Exactly solvable pieces for the SU(4) Heisenberg model on the stacked triangular lattice, J = (1, 1/2)

SU(4) spins, each with four colours, sit on the infinite stacked triangular lattice (identical layers directly above each other). Its 3D cell has one site (A), and A(1,0,0) is A shifted by (1,0,0) cells. Each cell's four bonds form two symmetry classes:
class 1, J₁ = 1: A–A(1,0,0), A–A(0,1,0), A–A(1,−1,0) (in a layer, making sheets)
class 2, J₂ = 1/2: A–A(0,0,1) (between layers, making chains)
H = Σ J Pᵢⱼ counts each bond once, and Pᵢⱼ swaps two sites' colours. Bound the ground-state energy per site, e.

Decimal bounds are rounded outwards (lower ones down, upper ones up). Gaps and percentages come from the printed numbers.

Let pₖ be the mean of ⟨P⟩ over class k. The classes have 3 and 1 bonds per site, so e = 3p₁ + (1/2)p₂. An operator inequality on a small piece, averaged over its symmetry copies, constrains p₁ and p₂ in any state. Minimizing e under such constraints gives a lower bound. A piece's sites are numbered as listed. The sum C of all swaps within a set equals Σ (column − row) over the boxes of its Young diagram, which has at most four rows, and subsets' diagrams combine by the Littlewood–Richardson rule. Diagrams are given by row lengths, in the order of the C terms.

Single bonds allow −1 ≤ p₁, p₂ ≤ 1, so e ≥ −7/2, with the optimum p = (−1, −1).

Stars.
(a) On the six-arm star {A, A(1,0,0), A(−1,0,0), A(0,1,0), A(0,−1,0), A(1,−1,0), A(−1,1,0)}, P₁₂+P₁₃+P₁₄+P₁₅+P₁₆+P₁₇ = C(1…7) − C(2…7) has minimum −3, at [2³,1] [2³] (C = −6, −3), [3,2,1,1] [3,2,1] (C = −3, 0) and [4,1³] [4,1,1] (C = 0, 3), and next −2. Its six bonds of class 1 give 6p₁ ≥ −3, which the last optimum's −6 violates.
(b) On the eight-arm star {A, A(1,0,0), A(−1,0,0), A(0,1,0), A(0,−1,0), A(0,0,1), A(0,0,−1), A(1,−1,0), A(−1,1,0)}, P₁₂+P₁₃+P₁₄+P₁₅+P₁₆+P₁₇+P₁₈+P₁₉ = C(1…9) − C(2…9) has minimum −3, at [3,3,2,1] [3,3,2] (C = −3, 0), [4,2,2,1] [4,2,2] (C = −1, 2), [4,3,1,1] [4,3,1] (C = 1, 4) and others, and next −2. Its bonds 1–2, 1–3, 1–4, 1–5, 1–8, 1–9 (class 1) and 1–6, 1–7 (class 2) give 6p₁ + 2p₂ ≥ −3, which the last optimum's −8 violates.
By (a) and (b), e = (1/4)(6p₁) + (1/4)(6p₁ + 2p₂) ≥ −3/4 − 3/4 = −3/2, now at p = (−1/2, 0).

Simplices gain nothing, as p = (−1/2, 0) still satisfies the one inequality kept for these pieces: 3p₁ ≥ −3, from equal weights on the triangle {A, A(1,0,0), A(0,1,0)}.

Complete multipartite pieces gain nothing, as p = (−1/2, 0) still satisfies both inequalities kept for these pieces: 4p₁ ≥ −4, from equal weights on the square {A, A(1,0,0), A(0,1,0), A(1,−1,0)} (opposite corners first); and 2p₁ + 2p₂ ≥ −4, from equal weights on the square {A, A(1,0,1), A(1,0,0), A(0,0,1)} (opposite corners first).

Pieces with weighted inner bonds gain nothing, as p = (−1/2, 0) still satisfies all 10 inequalities kept for these pieces, which aren't listed here.

Trial states give upper bounds.
A group of n sites, antisymmetrized in n colours, has P = −1 inside. Between groups of n and m sites with s colours in common, ⟨P⟩ = s/(nm).
Colour {A, A(1,0,0), A(0,1,0)} with 1,2,3, {A(0,0,1), A(1,0,1), A(0,1,1)} with 1,2,4 and {A(0,0,2), A(1,0,2), A(0,1,2)} with 2,3,4, and repeat by (2,−1,−1), (1,1,1) and (1,−2,1). Then p₁ = (9 × (−1) + 18 × 2/9)/27 = −5/27 and p₂ = 2/9, so e ≤ −4/9 < −0.4444.
Colour {A, A(−1,0,0), A(0,−1,0), A(−1,−1,0)} with 1,2,3,4, and repeat by (1,0,1), (1,0,−1) and (1,−2,0). Then p₁ = (5 × (−1) + 7 × 1/4)/12 = −13/48 and p₂ = 1/4, so e ≤ −11/16 = −0.6875.
Random colours have e = 7/8, and the second state gains 25/16 on that.

Each row keeps the pieces above it, except in the last column. Gaps run from the exact fractions above to the −11/16 of the second state, relative to that gain.
pieces added | inequalities kept for these pieces (the strongest for each left side) | e ≥ | gap | e ≥ from these and single bonds
single bonds | 4 | −3.5000 | 180% | −3.5000
stars | 6 | −1.5000 | 52% | −1.5000
simplices | 1 | −1.5000 | 52% | −3.5000
complete multipartite pieces | 2 | −1.5000 | 52% | −3.5000
pieces with weighted inner bonds | 10 | −1.5000 | 52% | −3.5000
Of the inequalities kept in all rows together, 14 aren't printed above, as no bound in the table needs them.

So −1.5000 ≤ e ≤ −0.6875. The second state leaves slack 11/8 in (a) and 15/8 in (b). Multiplied by 1/4 and 1/4, that is 42% and 58% of the gap of 13/16. With e ≤ −11/16, single bonds and the lettered inequalities force −0.500 ≤ p₁ ≤ −0.062. Separable pairs have p₁ ≥ 0, so there are entangled bonds in class 1.

Varying J₂ alone needs no new inequality. The bound is then a broken line:
J₂ | optimal p | e ≥
0 to 1 | (−1/2, 0) | −3/2
1 to 2 | (−1/6, −1) | −1/2 − J₂